Two-sided bounds on the π ionization energies of phenylacetylene

Phenylacetylene, C₈H₆, is the planar ring C(CCH)–CH–CH–CH–CH–CH, numbered 1 to 6 in that order, with C7–C8 on C1. The ring atoms lie on a circle in the yz plane, with z pointing from its centre to C1 and numbers increasing from +z towards +y, and outside bonds are radial. Its bonds, and their symmetric copies, are C1–C2 = 1.41, C2–C3 = 1.40, C3–C4 = 1.40, C1–C7 = 1.43, C7–C8 = 1.21 and C–H = 1.09 Å. Ĥ is the Coulomb Hamiltonian of 8 π electrons (46 more are frozen) in 8 orbitals: π₁² π₂² π₃² π₄² of Hartree–Fock (RHF) in cc-pVDZ, and the 4 virtual π combinations closest to the STO-3G space. Its rounded integrals define a finite-basis problem, not the continuum one. Energies are in eV, with totals counted from E(RHF) = −306.400 Eh. The Fock levels are π₁ −14.16 (24% on C1), π₂ −11.57 (34% on C7), π₃ −9.33, π₄ −8.63, π₅ 5.21, π₆ 6.30, π₇ 10.16 (28% on C7) and π₈ 13.32 (24% on C1). Percentages are uncertified weights of orbitals on atoms and, below, of vectors in excitations i → a of the RHF determinant (only the largest are listed).

ψ is the lowest of 924 ¹A₁ states (in C₂v). Bound the vertical ionization energies I₁ ≤ I₂ ≤ …, counted within each symmetry, to ²B₁ and ²A₂ states of C₈H₆⁺ in the same orbitals, with trial spaces of up to n + 1 holes and n particles (1h, 2h1p, …) and sharp floors under higher levels. Bounds are rounded outwards. Widths are taken from the printed bounds; other table entries, intermediate steps and diagnostics use unrounded values.

As exceptions, the intervals for I + ε and comparisons between bounds come from the printed numbers. In the tables, the Ritz value θ₁ is an upper bound, and so is rounded up.

A converged Temple bound fixes ψ's energy at −2.4217. Counted from there, Ritz values θ_j are upper bounds on I_j. Let W be the Gram matrix of their residuals, with W₁₁ = σ₁². Let β_m be level m + 1, rounded down after an untimed diagonalization and proved by a Cholesky factorization, so that I_(m+1) ≥ β_m. If θ_m < β_m, the eigenvalues of the m×m matrix θ_j δ_jk − W_jk/√((β_m − θ_j)(β_m − θ_k)) are lower bounds on I₁ to I_m (Lehmann; Temple for m = 1).

²B₁ has 1204 states, beginning with 88% π₄ hole, 79% π₂ hole, 67% π₁ hole and 55% π₄² → π₅, and β₁ = 11.27, β₂ = 12.88 and β₃ = 14.53. The bare π₄ hole has θ = 8.628 + 2.422, and 22% of its variance is from 2h1p terms; its largest part is 9.9% π₃² π₄ → π₆². At 3h2p, θ₁ = 8.860, θ₂ = 11.479, W₁₁ = 5.524, W₂₂ = 6.841 and |W₁₂| = 0.2949. Temple gives I₁ ≥ 8.860 − 5.524/(11.27 − 8.860) ≈ 6.56. For m = 2 the diagonal is 8.860 − 5.524/4.020 = 7.49 and 11.479 − 6.841/1.401 = 6.60, and the coupling 0.2949/√(4.020×1.401) = 0.124, so I₁ ≥ 6.57 and I₂ ≥ 7.50.
space | size | ms | θ₁ | σ₁ | I₁ ≥ (m = 1) | I₁ ≥ (m = 2) | I₁ ≥ (m = 3) | I₂ without β₁ | I₃ without β₂
1h | 3 | 4 | 11.05 | 6.94 | −208 | – | – | ≤ 14.00 | ≤ 16.58
2h1p | 39 | 4 | 10.29 | 6.01 | −26.23 | – | – | ≤ 13.00 | ≤ 14.71
3h2p | 215 | 7 | 8.86 | 2.35 | 6.56 | 6.57 | 6.16 | [7.89, 11.48] | [9.30, 13.19]
4h3p | 602 | 29 | 8.78 | 1.60 | 7.75 | 8.15 | 8.33 | [10.42, 11.35] | [10.92, 12.97]
5h4p | 989 | 110 | 8.720 | 0.358 | 8.669 | 8.688 | 8.697 | [11.232, 11.278] | [12.74, 12.89]
6h5p | 1165 | 190 | 8.7177 | 0.182 | 8.7046 | 8.7097 | 8.7119 | [11.262, 11.276] | [12.853, 12.883]
At 4h3p, m = 3 is 2.3 times as tight as Temple.

²A₂ has 1148 states, beginning with 87% π₃ hole, 58% π₃ π₄ → π₅, 34% π₄² → π₆ and 41% π₃² → π₆, and β₁ = 15.08, β₂ = 16.06 and β₃ = 16.36. The bare π₃ hole has θ = 9.327 + 2.422, and 23% of its variance is from 2h1p terms; its largest part is 7.9% π₂ π₃ π₄ → π₅ π₇. At 2h1p, Temple gives I₁ ≥ 10.892 − 6.088²/(15.08 − 10.892) ≈ 2.04.
space | size | ms | θ₁ | σ₁ | I₁ ≥ (m = 1) | I₁ ≥ (m = 2) | I₁ ≥ (m = 3)
1h | 1 | 2 | 11.75 | 7.01 | −2.99 | – | –
2h1p | 29 | 5 | 10.90 | 6.09 | 2.04 | – | –
3h2p | 197 | 7 | 9.45 | 2.42 | 8.40 | −424 | –
4h3p | 574 | 28 | 9.36 | 1.65 | 8.87 | 8.94 | −6.98
5h4p | 951 | 110 | 9.295 | 0.377 | 9.270 | 9.273 | 9.274
6h5p | 1119 | 160 | 9.2931 | 0.190 | 9.2867 | 9.2876 | 9.2879
At 3h2p, m = 2 is 410 times looser than Temple.

The best bounds, including those from β, compare with Koopmans' theorem (ε is the Fock level, as rounded) as follows, for the distinct tabulated levels enclosed to within 2 eV:
state | largest part | I | width/I | Koopmans' −ε | I + ε
1 ²B₁ | 88% π₄ hole | [8.7119, 8.7177] | 0.067% | 8.63 | [0.0819, 0.0877]
1 ²A₂ | 87% π₃ hole | [9.2879, 9.2931] | 0.056% | 9.33 | [−0.0421, −0.0369]
2 ²B₁ | 79% π₂ hole | [11.27, 11.276] | 0.053% | 11.57 | [−0.300, −0.294]
3 ²B₁ | 67% π₁ hole | [12.88, 12.883] | 0.023% | 14.16 | [−1.280, −1.277]